Ground-state bootstrap of a soft mode with two components

On the whole of ℝ², with ħ = 1, H = ½(p_x² + p_y²) + V and
  V = (x² + y²) + 0.25(x² + y²)² + 0.5(x² + y²)³ + 0.5x.
Bound the ground energy E₀ on both sides.

Bounds, including derived ones, are rounded outwards (lower ones down, upper ones up). Widths, growth factors and percentages come from the printed numbers, and keep two significant digits.

Expanded, V = 0.5x⁶ + 1.5x⁴y² + 1.5x²y⁴ + 0.5y⁶ + 0.25x⁴ + 0.5x²y² + 0.25y⁴ + x² + y² + 0.5x. The ground state is invariant under y → −y. The partial derivatives of V are
  V_x = 3x⁵ + 6x³y² + 3xy⁴ + x³ + xy² + 2x + 0.5
  V_y = 3x⁴y + 6x²y³ + 3y⁵ + x²y + y³ + 2y
Stationarity, ⟨[H, O]⟩ = 0, gives
  O = xp_x: ⟨p_x²⟩ = 3⟨x⁶⟩ + 6⟨x⁴y²⟩ + 3⟨x²y⁴⟩ + ⟨x⁴⟩ + ⟨x²y²⟩ + 2⟨x²⟩ + 0.5⟨x⟩
  O = yp_y: ⟨p_y²⟩ = 3⟨x⁴y²⟩ + 6⟨x²y⁴⟩ + 3⟨y⁶⟩ + ⟨x²y²⟩ + ⟨y⁴⟩ + 2⟨y²⟩
  O = p_x: 3⟨x⁵⟩ + 6⟨x³y²⟩ + 3⟨xy⁴⟩ + ⟨x³⟩ + ⟨xy²⟩ + 2⟨x⟩ + 0.5 = 0
So E₀ = ⟨ε⟩, with ε = 2x⁶ + 6x⁴y² + 6x²y⁴ + 2y⁶ + 0.75x⁴ + 1.5x²y² + 0.75y⁴ + 2x² + 2y² + 0.75x.

Every state has ⟨O†O⟩ ≥ 0, and the ground state also has ⟨O†[H, O]⟩ ≥ 0, as O cannot lower its energy. For O = ∂_x + W, with a polynomial W, these are ⟨P⟩ ≥ 0 and ⟨N⟩ ≥ 0, where
  P = xV_x + W² − W_x, N = ½V_xx − 2WV_x + 0.5|∇W|², and likewise in the other variables.

From below:
  O = ∂_x + 0.23 + 1.8x − 0.05x² − 0.01y² + 0.5x³ + 0.52xy²: P₁ = 3.25x⁶ + 6.52x⁴y² + 3.2704x²y⁴ − 0.05x⁵ − 0.062x³y² − 0.0104xy⁴ + 2.8025x⁴ + 2.873x²y² + 0.0001y⁴ + 0.05x³ + 0.2032xy² + 3.717x² − 0.5246y² + 1.428x − 1.7471
  O = ∂_y + 1.9y − 0.04xy + 0.47x²y + 0.49y³: P₂ = 3.2209x⁴y² + 6.4606x²y⁴ + 3.2401y⁶ − 0.0376x³y² − 0.0392xy⁴ + 2.7876x²y² + 2.862y⁴ − 0.152xy² − 0.47x² + 4.14y² + 0.04x − 1.9
  ε − 0.509P₁ − 0.487P₂ = 0.34575x⁶ + 1.1127417x⁴y² + 1.1890542x²y⁴ + 0.4220713y⁶ + 0.02545x⁵ + 0.0498692x³y² + 0.024384xy⁴ − 0.6764725x⁴ − 1.3199182x²y² − 0.6438449y⁴ − 0.02545x³ − 0.0294048xy² + 0.336937x² + 0.2508414y² + 0.003668x + 1.8145739
This equals 1.813 + Σ vᵀGv, where the positive pivots of G's Gaussian elimination show that it is a sum of squares:
  v = (xy², x³, x², x, 1), G = [0.5690542, 0.42137085, 0.0109346, −0.4179591, −0.0027024; 0.42137085, 0.34575, 0.012725, −0.34, −0.0019; 0.0109346, 0.012725, 0.0035275, −0.010825, −0.00032; −0.4179591, −0.34, −0.010825, 0.337577, 0.001834; −0.0027024, −0.0019, −0.00032, 0.001834, 0.0015739], pivots ≈ 0.57, 0.034, 0.0027, 0.0023, 0.0015
  v = (y³, x²y, xy, y), G = [0.4220713, 0.31, 0.012192, −0.32192245; 0.31, 0.27, 0.014, −0.25; 0.012192, 0.014, 0.016, −0.012; −0.32192245, −0.25, −0.012, 0.2508414], pivots ≈ 0.42, 0.042, 0.015, 8.8×10⁻⁴
Hence E₀ ≥ 1.813.

From above:
  O = ∂_x + 2.8x: N₃ = −16.8x⁶ − 33.6x⁴y² − 16.8x²y⁴ + 1.9x⁴ + 3.4x²y² + 1.5y⁴ − 9.7x² + 0.5y² − 2.8x + 4.92
  O = ∂_y + 2.7y: N₄ = −16.2x⁴y² − 32.4x²y⁴ − 16.2y⁶ + 1.5x⁴ + 3.6x²y² + 2.1y⁴ + 0.5x² − 9.3y² + 4.645
  −ε − 0.21N₃ − 0.22N₄ + 0.04V_x = 1.528x⁶ + 4.62x⁴y² + 4.656x²y⁴ + 1.564y⁶ + 0.12x⁵ + 0.24x³y² + 0.12xy⁴ − 1.479x⁴ − 3.006x²y² − 1.527y⁴ + 0.04x³ + 0.04xy² − 0.073x² − 0.059y² − 0.082x − 2.0351
This equals −2.31 + Σ vᵀGv:
  v = (xy², x³, y², x², x, 1), G = [1.618, 1.5065, 0.06, 0.1416, −1.03, −0.0276; 1.5065, 1.528, −0.0216, 0.06, −1.034, 0.0274; 0.06, −0.0216, 0.581, 0.573, 0.0476, −0.38865; 0.1416, 0.06, 0.573, 0.589, −0.0074, −0.3899; −1.03, −1.034, 0.0476, −0.0074, 0.7068, −0.041; −0.0276, 0.0274, −0.38865, −0.3899, −0.041, 0.2749], pivots ≈ 1.6, 0.13, 0.53, 0.020, 0.0033, 0.012
  v = (y³, x²y, y), G = [1.564, 1.519, −1.054; 1.519, 1.607, −1.046; −1.054, −1.046, 0.7183], pivots ≈ 1.6, 0.13, 0.0042
Hence E₀ ≤ 2.31.

Give weight 1 to x and y and weight 3 to each momentum. Both conditions, for all O up to a total weight, and stationarity, for products of two such O, form a semidefinite program in the moments. Its least and greatest ⟨H⟩ bound E₀, and its duals are checked exactly. The width between the bounds is relative to the zero-point energy, E₀ − min V ≈ 1.93.

constraints | free moments | lower | upper | width | seconds
⟨V⟩ with position moments only | 15 | −0.0615 | none | — | 0.02
weight 3, without ⟨O†[H, O]⟩ ≥ 0 | 14 | 1.819 | none | — | 0.03
weight 3 (12 operators) | 19 | 1.819 | 2.10 | 0.15 | 0.05
weight 4 (21 operators) | 34 | 1.851 | 1.8705 | 0.010 | 0.1
weight 5 (33 operators) | 52 | 1.86420 | 1.86482 | 3.2×10⁻⁴ | 0.3
weight 6 (51 operators) | 70 | 1.8645182 | 1.8645327 | 7.5×10⁻⁶ | 1
weight 7 (75 operators) | 97 | 1.86452492 | 1.86452493 | 5.2×10⁻⁹ | 3

Trial states give E₀ ≤ 1.8725 (Hartree product) and E₀ ≤ 1.86452493 (44 oscillator states a variable). The bootstrap's upper bound passes the first at weight 4.

With constraints left out at weight 5, each bound's distance from the opposite end of the best interval, [1.86452492, 1.86452493], grows by the factor in brackets:

restriction | lower | upper
momenta appear in no product | 1.8603 (×13) | 2.10 (×800)
no O above weight 3 mixes variables | 1.852 (×39) | 1.928 (×220)
⟨O†O⟩ only without momenta | 1.44 (×1300) | 1.902 (×130)
⟨O†[H, O]⟩ ≥ 0 only to weight 4, stationarity kept | 1.86395 (×1.8) | 1.8694 (×17)
no O of weight 5 acts on x | 1.8556 (×27) | 1.8699 (×18)

The same constraints bound other means. The further columns are uncertified.

mean of | certified at weight 5 | a loose optimum at weight 3, without ⟨O†[H, O]⟩ ≥ 0 | Hartree product state
x | [−0.09370, −0.09334] | −0.096 | −0.091
x² | [0.22300, 0.22343] | 0.23 | 0.22
y² | [0.21551, 0.21588] | 0.22 | 0.21
x²y² | [0.04412, 0.04424] | 0.050 | 0.047
x⁴ | [0.13645, 0.13673] | 0.15 | 0.13
p_x² | [1.19013, 1.19076] | 1.15 | 1.20

O = y + 0.02xy − 0.09x²y − 0.09y³ has zero mean, ⟨O[H, O]⟩ ≤ 0.4273 and ⟨O²⟩ ≥ 0.1853, so E₁ − E₀ ≤ 2.306 (diagonalization gives 2.303). The variance of x is at least 0.214, so the dipole sum rule makes its polarizability at least 4 × 0.214² ≥ 0.183. A Gaussian with variances 0.2 and 0.21, centred at (−0.08, 0), gives E₀ ≤ 1.8998, above the best upper bound by 1.8% of the zero-point energy.